Where are the electrons of Lr⁺?

The lawrencium ion Lr⁺ has 102 electrons and a fixed nucleus, with H = Σᵢ(−½∇ᵢ² − 103/rᵢ) + W (continuum, nonrelativistic, atomic units), where W sums 1/rᵢⱼ over 5151 pairs. Let n count the electrons within R of the nucleus. Bound ⟨n⟩ in an exact ground state, of energy E, for R = 0.019, 0.065, 0.17, 0.44 and 2.8 bohr.

Bounds are rounded outwards (lower ones down, upper ones up). The gap and percentages come from the printed numbers.

The Hartree–Fock determinant [Rn] 5f¹⁴ 6d² ³F gives E ≤ −33557. So for any number t, a lower bound L on H + tn gives, in the ground state, t⟨n⟩ ≥ L − E ≥ L + 33557. Smearing the 102 electrons to Gaussians of width s lowers their repulsion, and their difference from a screening charge (charges q shaped like exp(−r²/a²)) has a positive Coulomb energy. Dropping that square gives Onsager's inequality W ≥ Σᵢu(rᵢ) − D, with u(r) = maxₛ[Σq erf(r/√(a² + s²))/r − 1/(√(2π)s)] and D = ΣΣqq′/√(π(a² + a′²)). That leaves independent electrons, whose lowest levels we add up. At t = 0, (q, a) = (3.9, 0.021), (15.5, 0.076), (38.8, 0.23), (41.5, 0.75) gives D ≤ 13005.64 (the unrounded sum of self-energies near 289, 1261, 2611, 916 and cross terms near 865, 739, 243, 2801, 963, 2316). At a few radii, with one term for each Gaussian and the smeared electron's self-energy last, adding the terms as rounded:

r | best s | u(r) | screened charge 103 − ru
0.01 | 0.011 | 175 + 226 + 190 + 62 − 36 = 617 | 96.8
0.03 | 0.016 | 116 + 214 + 189 + 62 − 25 = 556 | 86.3
0.1 | 0.034 | 39.0 + 141.1 + 177.3 + 62.0 − 11.7 = 407.7 | 62.2
0.3 | 0.080 | 13.0 + 51.7 + 118.8 + 59.0 − 5.0 = 237.5 | 31.8
1 | 0.27 | 3.90 + 15.50 + 38.80 + 38.34 − 1.48 = 95.06 | 7.9
3 | 1.2 | 1.30 + 5.16 + 12.93 + 13.80 − 0.33 = 32.86 | 4.4

Lower bounds on the filled levels of −½∇² − 103/r + u are 1s² −4701.25, 2s² −839.49, 2p⁶ −817.21, 3s² −221.61, 3p⁶ −209.97, 3d¹⁰ −187.71, 4s² −60.03, 4p⁶ −54.35, 4d¹⁰ −43.57, 4f¹⁴ −28.48, 5s² −14.03, 5p⁶ −11.63, 5d¹⁰ −7.27, 6s² −2.64, 6p⁶ −2.01, 5f¹⁴ −1.95, 6d² −1.15, so E ≥ −21062.94 − 13005.64 ≥ −34069. That gap, 512 or 1.5% of the upper bound's size, gets divided by t, so t can't be small, while a large t distorts the atom.

The term tn is a barrier of radius R for t > 0, which bounds the count from below, and a well for t < 0, which bounds it from above. The screening is refitted each time. The table has the best t tried from a round series, and, if that gives information, a smaller and a larger one.

R | t | L | count
0.019 | 1000 | −32193 | ≥ 1.3
0.019 | 2000 | −30493 | ≥ 1.5
0.019 | 5000 | −26669 | ≥ 1.3
0.019 | −1000 | −36130 | ≤ 2.6
0.019 | −2000 | −38402 | ≤ 2.5
0.019 | −5000 | −47091 | ≤ 2.8
0.065 | 200 | −32148 | ≥ 7.0
0.065 | 500 | −29595 | ≥ 7.9
0.065 | 1000 | −26437 | ≥ 7.1
0.065 | −200 | −36178 | ≤ 13.2
0.065 | −500 | −39761 | ≤ 12.5
0.065 | −1000 | −47004 | ≤ 13.5
0.17 | 70 | −32133 | ≥ 20.3
0.17 | 150 | −30116 | ≥ 22.9
0.17 | 300 | −27143 | ≥ 21.3
0.17 | −70 | −36191 | ≤ 37.7
0.17 | −150 | −38904 | ≤ 35.7
0.17 | −300 | −44792 | ≤ 37.5
0.44 | 30 | −32311 | ≥ 41.5
0.44 | 70 | −30265 | ≥ 47.0
0.44 | 150 | −27484 | ≥ 40.4
0.44 | −20 | −35300 | ≤ 87.2
0.44 | −50 | −37278 | ≤ 74.5
0.44 | −100 | −41338 | ≤ 77.9
2.8 | 20 | −32346 | ≥ 60.5
2.8 | 50 | −30275 | ≥ 65.6
2.8 | 100 | −27416 | ≥ 61.4
2.8 | −700 | −105467 | ≤ 102.8 (no information)

For the barrier of height 500 and radius 0.065, (q, a) = (3.3, 0.02), (16.3, 0.091), (38.1, 0.24), (41.9, 0.76) gives D ≤ 12159.40 and, per electron, the lower bounds 1s² −4258.98, 2s² −619.35, 2p⁶ −530.84, 3s² −181.47, 3d¹⁰ −171.23, 3p⁶ −165.03, 4s² −50.67, 4p⁶ −44.81, 4d¹⁰ −39.36, 4f¹⁴ −32.93, 5s² −11.72, 5p⁶ −9.44, 5d¹⁰ −6.47, 5f¹⁴ −2.88, 6s² −2.36, 6p⁶ −1.82, 6d² −1.15, so H + tn ≥ −17434.98 − 12159.40 ≥ −29595. Hence ⟨n⟩ ≥ (−29595 + 33557)/500 ≥ 7.9. Keeping the screening of t = 0 would give only 7.7.

For the well of depth 500 and radius 0.065, (q, a) = (3.3, 0.019), (16.8, 0.062), (39, 0.22), (40.8, 0.76) gives D ≤ 14017.04 and, per electron, the lower bounds 1s² −5140.13, 2p⁶ −1182.67, 2s² −1144.43, 3d¹⁰ −252.82, 3s² −246.67, 3p⁶ −233.00, 4s² −65.14, 4p⁶ −59.24, 4d¹⁰ −57.55, 4f¹⁴ −24.42, 5s² −15.46, 5p⁶ −12.98, 5d¹⁰ −10.60, 6s² −2.79, 6p⁶ −2.10, 5f¹⁴ −1.41, 6d² −1.28, so H + tn ≥ −25743.06 − 14017.04 ≥ −39761. Hence ⟨n⟩ ≤ (−39761 + 33557)/(−500) ≤ 12.5.

Taking the best rows, and that the count lies between 0 and 102:

R | subshells with ⟨r⟩ < R | determinant's count | certified count | enclosed charge 103 − ⟨n⟩
0.019 | 1s | 2.0 | 1.5 to 2.5 | 100.5 to 101.5
0.065 | 1s 2s 2p | 10.0 | 7.9 to 12.5 | 90.5 to 95.1
0.17 | 1s 2s 2p 3s 3p 3d | 28.5 | 22.9 to 35.7 | 67.3 to 80.1
0.44 | 1s 2s 2p 3s 3p 3d 4s 4p 4d 4f | 59.8 | 47.0 to 74.5 | 28.5 to 56.0
2.8 | 1s 2s 2p 3s 3p 3d 4s 4p 4d 4f 5s 5p 5d 5f 6s 6p 6d | 101.0 | 65.6 to 102.0 | 1.0 to 37.4

The intervals span 50%, 46%, 45%, 46% and 36% of the determinant's counts. On average at most 36.4 electrons lie beyond 2.8 bohr.